Casimir bounds for Fe₁₅ as a triangle between two hexagons

All 15 sites are Fe³⁺ (s = 5/2). H = Σ J Sᵢ·Sⱼ over 24 bonds (model values, cm⁻¹):
J = 60 on 2–13, 4–14, 6–15, 8–13, 10–14, 12–15
J = 30 on 1–6, 2–3, 4–5, 7–12, 8–9, 10–11
J = 10 on 1–2, 1–3, 1–5, 3–4, 3–5, 5–6, 7–8, 7–9, 7–11, 9–10, 9–11, 11–12
Bound E₀, the lowest of its 4.7×10¹¹ energies, by splitting H into solvable pieces.

Bounds, including those in the coupled state's steps, are rounded outwards (lower ones down, upper ones up). Gaps, the slack and its shares come from the printed numbers.

If H is a sum of pieces, E₀ is at least the sum of their lowest eigenvalues. S(A) sums the spins on the sites A, so S(A)² = Σ s(s+1) + 2Σ Sᵢ·Sⱼ. Two such spins of sizes a and b, coupled to c (written a ⊗ b → c), have S(A)·S(B) = [c(c+1) − a(a+1) − b(b+1)]/2. Images are under the 6 symmetries generated by (1 3 5)(2 4 6)(7 9 11)(8 10 12)(13 14 15) and (1 7)(2 8)(3 9)(4 10)(5 11)(6 12).

Minimizing each bond, E₀ ≥ −12×10×(5/2)×(5/2 + 1) − 6×30×(5/2)×(5/2 + 1) − 6×60×(5/2)×(5/2 + 1) = −5775. That would need S₁·S(2,3,5,6) = −4×8.75 = −35, below its minimum −27.5.

A star is a site with some of its neighbours. A linear program shares the couplings among stars:
  5 S₁·S(2,3,5,6) ≥ −5×(5/2)×(10 + 1) = −137.5 [6 images]
  5 S₂·S(1,3,13) ≥ −5×(5/2)×(15/2 + 1) = −106.25 [6 images]
  20 S₂·S(3,13) ≥ −20×(5/2)×(5 + 1) = −300; likewise S₄·S(5,14), S₆·S(1,15), S₈·S(9,13), S₁₀·S(11,14) and S₁₂·S(7,15)
  35 S₁₃·S(2,8) ≥ −35×(5/2)×(5 + 1) = −525; likewise S₁₄·S(4,10) and S₁₅·S(6,12)
Pairs in several pieces get their full J: 2×5 = 10 on 1–2, 1–3; 20 + 2×5 = 30 on 1–6; 35 + 20 + 5 = 60 on 2–13 (and pairs equivalent by symmetry). So E₀ ≥ −6×137.5 − 6×106.25 − 6×300 − 3×525 = −4837.5. No weights do better: ⟨Sᵢ·Sⱼ⟩ = −6.25 on 1–2, 3–4, 5–6, 7–8, 9–10, 11–12; −6.875 on 1–3, 1–5, 3–5, 7–9, 7–11, 9–11; −7.5 on 1–6, 2–3, 2–13, 4–5, 4–14, 6–15, 7–12, 8–9, 8–13, 10–11, 10–14, 12–15 obeys all such inequalities at this energy. But it makes S(1,2,3)² = 26.25 + 2×(−6.25 − 6.875 − 7.5) = −15, below its minimum 0.75.

Adding triangles:
  5 S(1,2,3)² ≥ 5×(1/2)×(3/2) = 3.75; likewise S(1,5,6)², S(3,4,5)², S(7,8,9)², S(7,11,12)² and S(9,10,11)²
  20 S₂·S(3,13) ≥ −20×(5/2)×(5 + 1) = −300; likewise S₄·S(5,14), S₆·S(1,15), S₈·S(9,13), S₁₀·S(11,14) and S₁₂·S(7,15)
  40 S₁₃·S(2,8) ≥ −40×(5/2)×(5 + 1) = −600; likewise S₁₄·S(4,10) and S₁₅·S(6,12)
Pairs in several pieces get their full J: 20 + 10 = 30 on 1–6; 40 + 20 = 60 on 2–13 (and pairs equivalent by symmetry). Subtract the squares' s(s+1) terms, 90×8.75 = 787.5. So E₀ ≥ 6×3.75 − 6×300 − 3×600 − 787.5 = −4365. Bicliques such as S(1,3)·S(2,5) gain nothing.

S(A)², S(B)² and S(A)·S(B) commute, so mixed pieces are solvable too, bonded or not:
  10 S₁·S(2,3) + 9 S(2,3)² is least at 5/2 ⊗ 1 → 3/2: 10×(−3.5) + 9×2 = −17 [6 images]
  12 S₂·S(3,13) ≥ −12×(5/2)×(5 + 1) = −180; likewise S₄·S(5,14), S₆·S(1,15), S₈·S(9,13), S₁₀·S(11,14) and S₁₂·S(7,15)
  48 S₁₃·S(2,8) ≥ −48×(5/2)×(5 + 1) = −720; likewise S₁₄·S(4,10) and S₁₅·S(6,12)
Pairs in several pieces get their full J: 18 + 12 = 30 on 1–6; 48 + 12 = 60 on 2–13 (and pairs equivalent by symmetry). Subtract the squares' s(s+1) terms, 108×8.75 = 945. So E₀ ≥ −6×17 − 6×180 − 3×720 − 945 = −4287.

Any state's mean energy bounds E₀ from above. A collinear state with 2, 4, 6, 8, 10, 12 down frustrates 1–3, 1–5, 3–5, 7–9, 7–11, 9–11 and gives −6×375 − 6×187.5 − 6×62.5 + 6×62.5 = −3375. In a coupled state Sᵢ acts as gᵢS(A) (projection theorem), with g = 1 at first. Joining A to B adds the energy K times the product S(A)·S(B), where K = Σ J gᵢgⱼ over the bonds between them:
  Align S(1,7) to 5: g = 1/2.
  Align S(2,8) to 5: g = 1/2.
  Align S(3,9) to 5: g = 1/2.
  Align S(4,10) to 5: g = 1/2.
  Align S(5,11) to 5: g = 1/2.
  Align S(6,12) to 5: g = 1/2.
  S(2,8) with S₁₃, 5 ⊗ 5/2 → 5/2: product (8.75 − 30 − 8.75)/2 = −15, K = 2×60×(1/2) = 60, energy −900; g scales by (30 − 15)/8.75 = 12/7 and −5/7.
  S(4,10) with S₁₄, 5 ⊗ 5/2 → 5/2: product (8.75 − 30 − 8.75)/2 = −15, K = 2×60×(1/2) = 60, energy −900; g scales by (30 − 15)/8.75 = 12/7 and −5/7.
  S(2,8,13) with S(3,9), 5/2 ⊗ 5 → 5/2: product (8.75 − 8.75 − 30)/2 = −15, K = 2×30×(1/2)×(6/7) = 180/7, energy −2700/7; g scales by (8.75 − 15)/8.75 = −5/7 and 12/7.
  S(2,3,8,9,13) with S(5,11), 5/2 ⊗ 5 → 11/2: product (35.75 − 8.75 − 30)/2 = −1.5, K = 2×10×(1/2)×(6/7) = 60/7, energy −90/7; g scales by (8.75 − 1.5)/35.75 = 29/143 and 114/143.
  S(6,12) with S₁₅, 5 ⊗ 5/2 → 5/2: product (8.75 − 30 − 8.75)/2 = −15, K = 2×60×(1/2) = 60, energy −900; g scales by (30 − 15)/8.75 = 12/7 and −5/7.
  S(2,3,5,8,9,11,13) with S(4,10,14), 11/2 ⊗ 5/2 → 3: product (12 − 35.75 − 8.75)/2 = −16.25, K = 2×10×(174/1001)×(6/7) + 2×30×(57/143)×(6/7) > 23.4793, energy < −381.53; g scales by (35.75 − 16.25)/12 = 13/8 and −5/8.
  S(1,7) with S(6,12,15), 5 ⊗ 5/2 → 5/2: product (8.75 − 30 − 8.75)/2 = −15, K = 2×30×(1/2)×(6/7) = 180/7, energy −2700/7; g scales by (30 − 15)/8.75 = 12/7 and −5/7.
  S(1,6,7,12,15) with S(2,3,4,5,8,9,10,11,13,14), 5/2 ⊗ 3 → 1/2: product (0.75 − 8.75 − 12)/2 = −10, K = 2×10×(−435/2156)×(6/7) + 2×10×(87/308)×(6/7) + 2×10×(57/88)×(6/7) + 2×10×(−30/49)×(57/88) > 4.5560, energy < −45.56.
So E₀ ≤ −3×900 − 2×2700/7 − 90/7 − 381.53 − 45.56 < −3911.3, with S = 1/2.

method | certified E₀ | relative gap to −4029.0
24 bonds | ≥ −5775.0 | 43%
+ 93 stars | ≥ −4837.5 | 20%
+ 8 triangles | ≥ −4365.0 | 8.3%
+ 6 bicliques | ≥ −4365.0 | 8.3%
15 pieces as above | ≥ −4287.0 | 6.4%
best mixed pieces found on pairs, ≤ 6 connected sites, stars or bicliques (0.7 s) | ≥ −4286.3 | 6.4%
SDP, ⟨O†O⟩ ≥ 0 for O linear in the spins (19 moments, <0.1 s) | ≥ −4812.6 | 19%
SDP, O quadratic (962 moments, 4 s) | ≥ −4054.2 | 0.63%
collinear | ≤ −3375.0 | 16%
coupled | ≤ −3911.3 | 2.9%
matrix-product state (80 multiplets kept, S = 1/2, 11 s) | ≤ −4029.0 | 0

Uncertified ⟨Sᵢ·Sⱼ⟩, averaged over images, in the matrix-product state (coupled state in brackets): 1.04 (1.09) on 1–2, −3.15 (−2.87) on 1–3, −6.98 (−6.14) on 1–6, −7.35 (−7.50) on 2–13. The last split's slack, −4029 + 4287 = 258, divides among its pieces by how far their means in that state (from unrounded correlations) exceed their minima:
piece | mean | minimum | share with images
10 S₁·S(2,3) + 9 S(2,3)² | 10.8 | −17 | 65%
12 S₂·S(3,13) | −172.0 | −180 | 19%
48 S₁₃·S(2,8) | −705.6 | −720 | 17%
Rounding makes the shares total 101%.